Bounds on the strength of the ²A₁ → ²B₁ line of NaBe

NaBe has a bond of 2.90 Å, with z pointing from Na to Be. Ĥ is the Coulomb Hamiltonian of 3 electrons in all 26 cc-pVDZ orbitals outside a frozen core of 12 electrons, where Hartree–Fock (ROHF) fills 5σ² 6σ¹. Its rounded integrals define a finite-basis problem, not the continuum one. Energies are in mEh, with totals counted from E(ROHF) = −176.419 Eh. The lowest spin-averaged Fock levels are 5σ −321 (80% on Be), 6σ −69 (74% on Na), 2π 24 (78% on Na), 7σ 41, 8σ 65 and 3π 76. Percentages are uncertified weights of orbitals on atoms and, below, of vectors in excitations i → a of the ROHF determinant (only the largest are listed).

ψ₀ is the lowest of 1628 ²A₁ states and ψ₁ the lowest of 1462 ²B₁ states (in C₂v), ω above it. In the full point group, either may be one component of a degenerate level. Bound T = |⟨ψ₁|Σx|ψ₀⟩|, with the sum over electrons, in bohr, and this component's oscillator strength f = ⅔ωT² (ω in Eh), given sharp floors under the next level of each symmetry. The trial pairs φ₀, φ₁ start from the determinant with ROHF's occupations and its best combination of single excitations (rank 0/1), and are improved by the Ritz method in their Krylov spaces. Bounds are rounded outwards. Widths are taken from the printed bounds; other table entries, intermediate steps and diagnostics use unrounded values.

As exceptions, the bounds on f, the wavelength and the rate come from the printed ones on T and ω. The sines s₀ and s₁ and the margin e are rounded up, and the percentage after “at least” down.

ψ₁ is 67% 6σ → 2π and 18% 6σ → 3π. The second levels, rounded down and proved by untimed Cholesky factorizations, are β = −2 for ²A₁ (70% 6σ → 7σ) and 35 for ²B₁ (50% 6σ → 3π). Filling the highest eigenvalues of x in these orbitals, 5.05 and 3.04, with 3 electrons gives ‖Σx‖ ≤ 13.2.

A trial state with mean energy E and spread σ is within an angle tan θ ≤ σ/(β − E) of its target; call the resulting sines s₀ and s₁. Let t = |⟨φ₁|Σx|φ₀⟩|, and let Δ_j = √(‖Σx φ_j‖² − t²) be the size of whatever else the operator makes of φ_j. Splitting each ψ along and across its φ, Cauchy–Schwarz puts T within e = s₁Δ₀ + s₀Δ₁ + s₀s₁‖Σx‖ of t cos θ₀ cos θ₁.

At Krylov 12, tan θ₀ ≤ 3.155/(−2 + 53.098) and tan θ₁ ≤ 2.507/(35 + 17.841), so s₀ = 0.0617 and s₁ = 0.0474. There t = 0.7948, Δ₀ = 2.81 (24% 5σ → 2π and 24% 6σ → 3π) and Δ₁ = 2.86 (24% 6σ → 8σ and 14% 5σ 6σ → 2π 3π). So e = 0.0474×2.81 + 0.0617×2.86 + 0.0617×0.0474×13.2 ≈ 0.349, and T lies between 0.9970×0.7948 − e and 0.7948 + e, in [0.44, 1.15]. Temple's corrections σ²/(β − E) are 0.195 and 0.119, which put ω in [35.13, 35.46] about E₁ − E₀ = 35.257.
trial pair | dimensions | ms | t | Δ₀ | Δ₁ | s₀ | s₁ | T | ω | f
rank 0/1 | 1/18 | 0.5 | 0.7560 | 3.27 | 3.07 | no bound, as E > β | – | – | – | –
Krylov 2 | 2/2 | 9 | 0.7603 | 3.10 | 2.95 | 0.950 | 0.910 | [0, 18] | [−157, 340] | ≤ 74
Krylov 4 | 4/4 | 18 | 0.7847 | 2.87 | 2.85 | 0.453 | 0.489 | [0, 6.4] | [20, 49] | [0, 1.4]
Krylov 6 | 6/6 | 28 | 0.8094 | 2.83 | 2.85 | 0.229 | 0.296 | [0, 3.2] | [30.4, 38.2] | [0, 0.27]
Krylov 8 | 8/8 | 37 | 0.8225 | 2.83 | 2.86 | 0.190 | 0.167 | [0, 2.3] | [33.6, 37.1] | [0, 0.14]
Krylov 12 | 12/12 | 56 | 0.7948 | 2.81 | 2.86 | 0.0617 | 0.0474 | [0.44, 1.15] | [35.13, 35.46] | [0.004, 0.032]
Krylov 16 | 16/16 | 75 | 0.7927 | 2.80 | 2.88 | 0.0179 | 0.0198 | [0.68, 0.91] | [35.241, 35.279] | [0.0108, 0.0195]
Krylov 24 | 24/24 | 110 | 0.8034 | 2.79 | 2.89 | 0.000325 | 0.000655 | [0.8005, 0.8062] | [35.260, 35.261] | [0.01506, 0.01528]

At Krylov 24, 66% of e comes from the upper state's angle alone; the upper state is 53 below its β, and the lower one 51. T's interval, of first order in the errors, is 0.71% of its middle wide, while ω's, of second order, is 0.0028%. So in this model the line lies at 1292.1 to 1292.3 nm, and the rate of emission from ψ₁ into ψ₀ alone, 4ω³T²/3c³, is between 601000 and 611000 per second. The starting pair gives f = 0.0104, at least 30% too low.

Varying Na–Be, with new orbitals, Krylov 24 gives (omitting any geometry where the exact T or ω is too small, or ψ₁ is far from the starting φ₁):
Na–Be | upper state | s₀ | s₁ | T | ω
2.50 Å | 49% 6σ → 2π and 37% 6σ → 3π | 0.000448 | 0.000132 | [0.5754, 0.5788] | [23.801, 23.802]
2.90 Å | 67% 6σ → 2π and 18% 6σ → 3π | 0.000325 | 0.000655 | [0.8005, 0.8062] | [35.260, 35.261]
3.40 Å | 71% 6σ → 2π and 10% 6σ → 3π | 0.000276 | 0.00194 | [1.173, 1.186] | [48.695, 48.696]
3.90 Å | 77% 6σ → 2π | 0.000117 | 0.00486 | [1.656, 1.683] | [60.403, 60.405]

So T rises at each step from 2.50 Å to 3.90 Å. The energy ω rises at each step from 2.50 Å to 3.90 Å.